Casimir bounds for spins 1 on a ring of 5 with second-neighbour bonds

All 5 sites have spin s = 1. H = Σ J Sᵢ·Sⱼ over 10 bonds:
J = 2 on 1–2, 1–5, 2–3, 3–4, 4–5
J = 1 on 1–3, 1–4, 2–4, 2–5, 3–5
Bound E₀, the lowest of its 243 energies, by splitting H into solvable pieces.

Bounds are rounded outwards (lower ones down, upper ones up). Gaps, the slack and its shares come from the printed numbers.

If H is a sum of pieces, E₀ is at least the sum of their lowest eigenvalues. S(A) sums the spins on the sites A, so S(A)² = Σ s(s+1) + 2Σ Sᵢ·Sⱼ. Two such spins of sizes a and b, coupled to c (written a ⊗ b → c), have S(A)·S(B) = [c(c+1) − a(a+1) − b(b+1)]/2. Images are under the 10 symmetries generated by (2 5)(3 4) and (1 2)(3 5).

Minimizing each bond, E₀ ≥ −5×2×1×(1 + 1) − 5×1×(1 + 1) = −30. That would need S₁·S(2,3,4,5) = −4×2 = −8, below its minimum −5.

A star is a site with some of its neighbours. A linear program shares the couplings among stars:
  0.5 S₁·S(2,3,5) ≥ −0.5×1×(3 + 1) = −2 [10 images]
Pairs in several pieces get their full J: 4×0.5 = 2 on 1–2; 2×0.5 = 1 on 1–3 (and pairs equivalent by symmetry). So E₀ ≥ −10×2 = −20. No weights do better: ⟨Sᵢ·Sⱼ⟩ = −1.5 on 1–2, 1–5, 2–3, 3–4, 4–5; −1 on 1–3, 1–4, 2–4, 2–5, 3–5 obeys all such inequalities at this energy. But it makes S(1…5)² = 10 + 2×(−5×1.5 − 5×1) = −15, below its minimum 0.

Adding cliques:
  0.5 S(1…5)² ≥ 0
  0.5 S₁·S(2,5) ≥ −0.5×1×(2 + 1) = −1.5; likewise S₂·S(1,3), S₃·S(2,4), S₄·S(3,5) and S₅·S(1,4)
Pairs in several pieces get their full J: 1 + 2×0.5 = 2 on 1–2 (and pairs equivalent by symmetry). Subtract the squares' s(s+1) terms, 2.5×2 = 5. So E₀ ≥ −5×1.5 − 5 = −12.5. Bicliques such as S(1,2)·S(3,4,5) gain nothing.

S(A)², S(B)² and S(A)·S(B) commute, so mixed pieces are solvable too, bonded or not:
  (1/12) S₁·S(2,3,4,5) + (1/12) S(2,3,4,5)² is least at 1 ⊗ 1 → 0: (1/12)×(−2) + (1/12)×2 = 0 [5 images]
  (2/3) S₁·S(2,5) + (1/6) S(2,5)² is least at 1 ⊗ 2 → 1: (2/3)×(−3) + (1/6)×6 = −1 [5 images]
Pairs in several pieces get their full J: 2×2/3 + 3×1/6 + 2×1/12 = 2 on 1–2; 1/3 + 3×1/6 + 2×1/12 = 1 on 1–3 (and pairs equivalent by symmetry). Subtract the squares' s(s+1) terms, (10/3)×2 = 20/3. So E₀ ≥ −5×1 − 20/3 = −35/3.

Any state's mean energy bounds E₀ from above. A collinear state with 2, 4 down frustrates 1–3, 1–5, 2–4, 3–5 and gives −4×2 − 2×1 + 3×1 + 2 = −5. In a coupled state Sᵢ acts as gᵢS(A) (projection theorem), with g = 1 at first. Joining A to B adds the energy K times the product S(A)·S(B), where K = Σ J gᵢgⱼ over the bonds between them:
  Align S(1,4) to 2: g = 1/2, inner bonds 1×1 = 1.
  S₂ with S₃, 1 ⊗ 1 → 1: product (2 − 2 − 2)/2 = −1, K = 2, energy −2; g scales by 1/2 and 1/2.
  S(1,4) with S(2,3), 2 ⊗ 1 → 1: product (2 − 6 − 2)/2 = −3, K = 2×2×(1/2)×(1/2) + 2×1×(1/2)×(1/2) = 1.5, energy −4.5; g scales by (6 − 3)/2 = 3/2 and −1/2.
  S(1,2,3,4) with S₅, 1 ⊗ 1 → 0: product (0 − 2 − 2)/2 = −2, K = 2×2×(3/4) + 2×1×(−1/4) = 2.5, energy −5.
So E₀ ≤ 1 − 2 − 4.5 − 5 = −10.5, with S = 0.

method | certified E₀ | relative gap to −11.531
10 bonds | ≥ −30.000 | 160%
+ 55 stars | ≥ −20.000 | 73%
+ 16 cliques | ≥ −12.500 | 8.4%
+ 25 bicliques | ≥ −12.500 | 8.4%
10 pieces as above | ≥ −11.667 | 1.2%
SDP, ⟨O†O⟩ ≥ 0 for O linear in the spins (2 moments, <0.1 s) | ≥ −13.091 | 14%
SDP, O quadratic (11 moments, <0.1 s) | ≥ −11.554 | 0.20%
collinear | ≤ −5.000 | 57%
coupled | ≤ −10.500 | 8.9%
diagonalization (blocks ≤ 15, <0.1 s) | −11.532 to −11.531 | 0

Uncertified ⟨Sᵢ·Sⱼ⟩, averaged over images, in the ground state (coupled state in brackets): −1.306 (−1.100) on 1–2, 0.306 (0.100) on 1–3. The last split's slack, −11.531 + 11.667 = 0.136, divides among its pieces by how far their means in that state (from unrounded correlations) exceed their minima:
piece | mean | minimum | share with images
(2/3) S₁·S(2,5) + (1/6) S(2,5)² | −0.9729 | −1 | 100%
(1/12) S₁·S(2,3,4,5) + (1/12) S(2,3,4,5)² | 0 | 0 | 0%

Diagonalization finds S = 0 for the ground state. It puts other total spins, led by 1, above −9.567, so at least 1.964 higher.